Bounds on the spin states of a ligand-bridged chain of three spin-1 ions, with an extra electron

The cluster has eight orbitals and 11 electrons, with model parameters in eV:
- ions A, B and C: orbitals d₁ and d₂ at ε = −3.4; U = 4, J = 0.8
- ligands L and M: orbital p at ε = −4; U = 4
Each atom has Σ εᵢnᵢ + U Σ nᵢ↑nᵢ↓, plus Kanamori's (U − 5J/2)nᵢnⱼ − 2J Sᵢ·Sⱼ + J(c†ᵢ↑c†ᵢ↓cⱼ↓cⱼ↑ + h.c.) for each pair of its orbitals. The hopping −t Σσ (c†ᵢσ cⱼσ + h.c.) has t = 1.5 for A(d₁)–L(p), B(d₁)–L(p), B(d₁)–M(p) and C(d₁)–M(p).

E(S) is this finite model's lowest energy with total spin S, measured from −20.6 eV, the rounded minimum without hopping. Which spin is lowest, and how much of the Hilbert space does a proof need?

Bounds are rounded outwards (lower ones down, upper ones up, after a tiny safety margin that can shift even round values). Differences and percentages come from the printed numbers.

Write n(s) for an atom with n electrons and spin s. The atomic multiplets used below are
- A, B and C: 2(1) at −5.2; 2(0) at −3.6 and −2; 3(1/2) at −2.2; 4(0) at 2.4
- L and M: 1(1/2) at −4; 2(0) at −4

Sort the states of spin S into classes by the multiplet on each atom, merging classes that differ by a symmetry of the bond pattern. If a state's parts have lengths xₖ, then ⟨H⟩ ≥ Σ fₖxₖ² − 2Σ τₖₗxₖxₗ, where fₖ is class k's atomic energy and τₖₗ, for l < k, is the norm of the hopping between two classes. So this comparison matrix's lowest eigenvalue bounds E(S) from below. H also conserves the parity of the electron count in each of {A(d₁), L(p), B(d₁), M(p), C(d₁)}, A(d₂), B(d₂) and C(d₂), so each parity sector can have its own matrix, and E(S) is at least the least of their bounds. Numerically a lowest state lies in (odd, odd, odd, even) for S = 1/2, (odd, odd, even, odd) for S = 3/2 and (even, odd, odd, odd) for S = 5/2. There the matrix has 52 classes for S = 1/2, 25 classes for S = 3/2 and six classes for S = 5/2, of which the table lists the main ones.

class | A L B M C | f | τ to earlier rows, S = 1/2 | τ to earlier rows, S = 3/2 | τ to earlier rows, S = 5/2 | x² at the bound, S = 3/2 | true weight
1 | 2(1) 2(0) 3(1/2) 2(0) 2(1) | 0 | no such state | – | – | 0.293 | 0.394
2 | 3(1/2) 2(0) 2(1) 2(0) 2(1) | 0 | – | no such state | – | – | –
3 | 2(1) 2(0) 3(1/2) 2(0) 2(0) | 1.6 | – | – | no such state | 0.062 | 0.007
4 | 3(1/2) 2(0) 2(0) 2(0) 2(1) | 1.6 | – | – | no such state | 0.080 | 0.082
5 | 3(1/2) 2(0) 2(1) 2(0) 2(0) | 1.6 | – | no such state | no such state | – | –
6 | 3(1/2) 1(1/2) 3(1/2) 2(0) 2(1) | 3 | 1.50 to 2, 1.50 to 3, 1.50 to 4 | 2.12 to 1, 1.50 to 3, 1.50 to 4 | 2.12 to 1, 1.50 to 2 | 0.283 | 0.260
7 | 3(1/2) 2(0) 2(1) 1(1/2) 3(1/2) | 3 | 1.50 to 2, 1.50 to 5 | no such state | 1.50 to 2 | – | –
8 | 3(1/2) 2(0) 3(1/2) 1(1/2) 2(1) | 3 | 1.50 to 2, 1.50 to 4 | 1.50 to 4 | 1.50 to 2 | 0.045 | 0.042
9 | 3(1/2) 2(0) 2(0) 2(0) 2(1) | 3.2 | no such state | 1.50 to 6, 1.50 to 8 | no such state | 0.041 | 0.039
10 | 2(1) 2(0) 4(0) 1(1/2) 2(1) | 4.6 | no such state | 2.12 to 1 | no such state | 0.052 | 0.068
11 | 3(1/2) 1(1/2) 3(1/2) 2(0) 2(0) | 4.6 | 1.50 to 3, 1.50 to 5 | 1.50 to 3 | no such state | 0.009 | 0.001
12 | 3(1/2) 2(0) 2(0) 1(1/2) 3(1/2) | 4.6 | 1.50 to 4 | 1.50 to 4 | no such state | 0.015 | 0.013
13 | 4(0) 1(1/2) 2(1) 2(0) 2(1) | 4.6 | 1.50 to 2 | no such state | no such state | – | –
14 | 3(1/2) 1(1/2) 3(1/2) 1(1/2) 3(1/2) | 6 | 1.50 to 6, 2.12 to 7, 2.12 to 11, 1.84 to 12 | 2.12 to 6, 1.50 to 11, 1.84 to 12 | 2.12 to 6, 2.12 to 7 | 0.041 | 0.034
the rest | … | … | … | … | … | 0.079 | 0.060

With their entries unrounded, the whole matrices' lowest eigenvalues are at least −3.525, −2.976 and −2.122. Next, keep all states below a cut in f. Alone they give an upper bound. Keeping their coupling to the rest, whose own block is replaced by floors from its comparison matrix, gives a lower bound. For S = 3/2 the cuts keep 12, 36, 204, 416 and 498 of 504 states. The last row is a verified diagonalization, and the others took 7.0 s in all.

method | E(1/2) | E(3/2) | E(5/2)
classes by charge alone | ≥ −4.651 | ≥ −4.387 | ≥ −2.610
classes by multiplet | ≥ −4.646 | ≥ −4.305 | ≥ −2.610
classes by multiplet and parity | ≥ −3.525 | ≥ −3.333 | ≥ −2.122
cut at 1 eV | [−3.525, 0.001] | [−3.333, 0.001] | [−2.122, 0.001]
cut at 3 eV | [−3.525, 0.001] | [−3.333, 0.001] | [−2.122, 0.001]
cut at 6 eV | [−3.395, −1.919] | [−3.114, −1.885] | [−2.122, −1.854]
cut at 10 eV | [−2.458, −2.233] | [−2.528, −2.295] | [−2.122, −2.121]
cut at 16 eV | [−2.451, −2.450] | [−2.527, −2.526] | [−2.122, −2.121]
all states | [−2.4506, −2.4505] | [−2.5267, −2.5266] | [−2.1214, −2.1213]

For S = 3/2 the multiplet bound in the sector shown misses the last row's upper end by 0.4494 eV, or 18% of |E(3/2)|, which measures the gain from hopping. Making the true state's couplings between classes all negative changes nothing, so the slack comes from its parts not attaining the norms and floors. The ground state is a quartet, and the doublet is 76.0 to 76.2 meV higher. Given its upper bound, the rows down to the cut at 10 eV already exclude the other spins shown. Comparing the bounds by multiplet and parity with each other would wrongly favour S = 1/2.

With every hopping scaled, the bound by multiplet and parity and a numerical eigenvector give these brackets.

factor | E(1/2) | E(3/2) | E(5/2) | width/|E(3/2)|
0.25 | [−0.195, −0.174] | [−0.195, −0.177] | [−0.18076, −0.18075] | 10%
0.5 | [−0.819, −0.663] | [−0.813, −0.660] | [−0.66137, −0.66136] | 23%
1.5 | [−7.083, −5.128] | [−6.609, −5.182] | [−3.87999, −3.87998] | 28%
2 | [−10.952, −8.567] | [−10.142, −8.126] | [−5.76243, −5.76242] | 25%